Exactly solvable pieces for the spin-1 Heisenberg model on the Shastry–Sutherland lattice with centred triangles, J = (1, 1, 1, 1)

Spins 1 sit on the infinite Shastry–Sutherland lattice with centred triangles. Its 2D cell has eight sites (A1 to A4, B1 to B4), and A2(0,−1) is A2 shifted by (0,−1) cells. Each cell's 22 bonds form four symmetry classes:
class 1, J₁ = 1: A1–A2, A1–A2(0,−1), A1–A3, A1–A3(1,0), A2–A4, A2–A4(1,0), A3–A4, A3–A4(0,−1) (making a connected net)
class 2, J₂ = 1: A1–A4, A2–A3(1,1) (making dimers)
class 3, J₃ = 1: A1–B3, A2–B1, A3–B2, A4–B4 (spokes, making dimers)
class 4, J₄ = 1: A1–B1, A1–B2, A2–B3(0,1), A2–B4(1,0), A3–B3(−1,0), A3–B4(0,−1), A4–B1, A4–B2 (spokes, making squares)
H = Σ J Sᵢ·Sⱼ counts each bond once, with ħ = 1. Bound the ground-state energy per site, e.

Decimal bounds are rounded outwards (lower ones down, upper ones up). Gaps and percentages come from the printed numbers.

Let cₖ be the mean of ⟨S·S⟩ over class k. The classes have 1, 1/4, 1/2 and 1 bonds per site, so e = c₁ + (1/4)c₂ + (1/2)c₃ + c₄. An operator inequality on a small piece, averaged over its symmetry copies, constrains c₁, c₂, c₃ and c₄ in any state. Minimizing e under such constraints gives a lower bound. A piece's sites are numbered as listed, and a sum of spins shares its letter with its quantum number.

Single bonds allow −2 ≤ c₁, c₂, c₃, c₄ ≤ 1, so e ≥ −11/2, with the optimum c = (−2, −2, −2, −2).

Stars.
(a) On the four-arm star {A1, A4, B1, B2, B3}, K = S₂+S₃+S₄+S₅ and T = S₁+K give S₁·K = (1/2)T(T+1) − (1/2)K(K+1) − 1, with minimum −5 at (K, T) = (4, 3) (next −4 at (3, 2), then −3 at (2, 1)). Its bonds 1–2 (class 2), 1–5 (class 3) and 1–3, 1–4 (class 4) give c₂ + c₃ + 2c₄ ≥ −5, which the last optimum's −8 violates.
(b) On the seven-arm star {A1, A2, A3, B1, B2, B3, A2(0,−1), A3(1,0)}, K = S₂+…+S₈ and T = S₁+K give S₁·K = (1/2)T(T+1) − (1/2)K(K+1) − 1, with minimum −8 at (K, T) = (7, 6) (next −7 at (6, 5), then −6 at (5, 4)). Its bonds 1–2, 1–3, 1–7, 1–8 (class 1), 1–6 (class 3) and 1–4, 1–5 (class 4) give 4c₁ + c₃ + 2c₄ ≥ −8, which the last optimum's −14 violates.
By (a) and (b), e = (1/4)(c₂ + c₃ + 2c₄) + (1/4)(4c₁ + c₃ + 2c₄) ≥ −5/4 − 2 = −13/4, now at c = (−1, −1, −1, −3/2).

Simplices.
(c) On the tetrahedron {A1, A2, A4, B1}, T = S₁+S₂+S₃+S₄ gives S₁·S₂ + S₁·S₃ + S₁·S₄ + S₂·S₃ + S₂·S₄ + S₃·S₄ = (1/2)T(T+1) − 4, with minimum −4 at T = 0 (next −3 at 1, then −1 at 2). Its bonds 1–2, 2–3 (class 1), 1–3 (class 2), 2–4 (class 3) and 1–4, 3–4 (class 4) give 2c₁ + c₂ + c₃ + 2c₄ ≥ −4, which the last optimum's −7 violates.
By c₂ ≤ 1 and (c), e = (1/4)(−c₂) + (1/2)(2c₁ + c₂ + c₃ + 2c₄) ≥ −1/4 − 2 = −9/4, now at c = (−1/2, 1, −1, −3/2).

Complete multipartite pieces gain nothing, as c = (−1/2, 1, −1, −3/2) still satisfies all 6 inequalities kept for these pieces, which aren't listed here.

Pieces with weighted inner bonds.
(d) On the bow tie {A1, A2, B1, A3, B2}, K = S₂+S₃, L = S₄+S₅, M = K+L and T = S₁+M give 2S₁·M + S₄·S₅ + S₂·S₃ = T(T+1) − M(M+1) + (1/2)L(L+1) + (1/2)K(K+1) − 6, with minimum −8 at (K, L, M, T) = (1, 1, 2, 1), (1, 2, 3, 2) and (2, 2, 4, 3) (next −7 at (0, 1, 1, 0) and (0, 2, 2, 1)), up to swapping like groups of sites. Its bonds 1–2, 1–4 (class 1), 2–3, 4–5 (class 3) and 1–3, 1–5 (class 4), counted with their weights, give 4c₁ + 2c₃ + 4c₄ ≥ −8, which the last optimum's −10 violates.
(e) On the 6-site piece {A1, A4, A2, B1, A3, B2}, K = S₁+S₂, L = S₃+S₄, M = S₅+S₆, N = L+M and T = K+N give 3K·N + 3S₅·S₆ + 3S₃·S₄ + 4S₁·S₂ = (3/2)T(T+1) − (3/2)N(N+1) + (3/2)M(M+1) + (3/2)L(L+1) + (1/2)K(K+1) − 20, with minimum −20 at (K, L, M, N, T) = (0, 0, 0, 0, 0), (2, 1, 1, 2, 0), (2, 1, 2, 3, 1) and (2, 2, 2, 4, 2) (next −19 at (1, 0, 1, 1, 0) and (1, 1, 1, 2, 1)), up to swapping like groups of sites. Its four class-1, one class-2, two class-3 and four class-4 bonds, counted with their weights, give 12c₁ + 4c₂ + 6c₃ + 12c₄ ≥ −20, which the last optimum's −26 violates.
By (d) and (e), e = (1/16)(4c₁ + 2c₃ + 4c₄) + (1/16)(12c₁ + 4c₂ + 6c₃ + 12c₄) ≥ −1/2 − 5/4 = −7/4, now at c = (−1, 1, 1, −3/2).

Trial states give upper bounds.
Put A2, A3, B1 and B2 down and A1, A4, B3 and B4 up in every cell. Then 8 of 8, 0 of 2, 0 of 4 and 8 of 8 bonds are antiparallel, so c = (−1, 1, 1, −1) and e ≤ −5/4 = −1.25.
On each antiparallel bond, with i up and j down, now apply exp(−2iθ SˣᵢSʸⱼ), and write s = sin θ, u = cos θ. These gates commute, and a partner of spin S shortens a site's mean spin by u^(2S). Summing 2S over a site's partners gives m = 12 (A1, A2, A3, A4) and 4 (B1, B2, B3, B4). With g = uᵐ⁻¹, a gated bond's ⟨S·S⟩ is multiplied by gᵢgⱼ + s(gᵢ + gⱼ), and any other's by u^(2S) for each partner that its ends don't share:
  c₁ = −u²² − 2su¹¹
  c₂ = u⁸
  c₃ = u⁸
  c₄ = −u¹⁴ − su³ − su¹¹
At s = 0.12, c ≈ (−1.07412, 0.94363, 0.94363, −1.13167) and e ≤ −1.4980.
Or isolate the braced squares {A1, A4, B1, B2} and {A2, A3(1,1), B3(0,1), B4(1,0)}, repeated in every cell. Rotation-averaged ground states make all other bonds vanish. On {A1, A4, B1, B2}, K = S₃+S₄ and T = S₁+S₂+K give S₁·S₂ + S₁·K + S₂·K = (1/2)T(T+1) − (1/2)K(K+1) − 2, with minimum −5 at (K, T) = (2, 0). So e ≤ (−2 × 5)/8 = −5/4 = −1.25.

Each row keeps the pieces above it, except in the last column. Gaps run from the exact fractions above to the −1.4980 of the gated state, relative to its magnitude.
pieces added | inequalities kept for these pieces (the strongest for each left side) | e ≥ | gap | e ≥ from these and single bonds
single bonds | 8 | −5.5000 | 267% | −5.5000
stars | 34 | −3.2500 | 117% | −3.2500
simplices | 4 | −2.2500 | 50% | −2.2500
complete multipartite pieces | 6 | −2.2500 | 50% | −3.8750
pieces with weighted inner bonds | 491 | −1.7500 | 17% | −1.7500
The last column also rests on:
  c₁ + c₂ + c₃ + c₄ ≥ −6, from equal weights on the square {A1, A2, A4, B1} (opposite corners first)
  4c₁ + 4c₄ ≥ −10, from equal weights on the complete bipartite graph of 2 + 4 sites {A1, A4, A2, A3, B1, B2}
  for complete multipartite pieces, e = (1/4)c₃ + (1/4)(c₁ + c₂ + c₃ + c₄) + (3/16)(4c₁ + 4c₄) ≥ −1/2 − 3/2 − 15/8 = −31/8
Of the inequalities kept in all rows together, 528 aren't printed above, as no bound in the table needs them.

So −1.7500 ≤ e ≤ −1.4980. The gated state leaves slack 1.0641 in (d) and 2.9668 in (e). Multiplied by 1/16 and 1/16, that is 26% and 74% of the gap of 0.2520.

Varying J₂ alone also uses:
  2c₁ + 2c₂ + c₃ + 2c₄ ≥ −5, from weights 1 (1–2, 1–3, 1–4, 1–5, 3–4, 3–5, 4–5) on the 5-site piece {A1, A4, B3, A2(0,−1), A3(1,0)}
The bound is then a broken line:
J₂ | optimal c | e ≥
0 to 4/3 | (−1, 1, 1, −3/2) | −2 + (1/4)J₂
4/3 to 2 | (−13/32, −5/4, −7/8, −13/32) | −5/4 − (5/16)J₂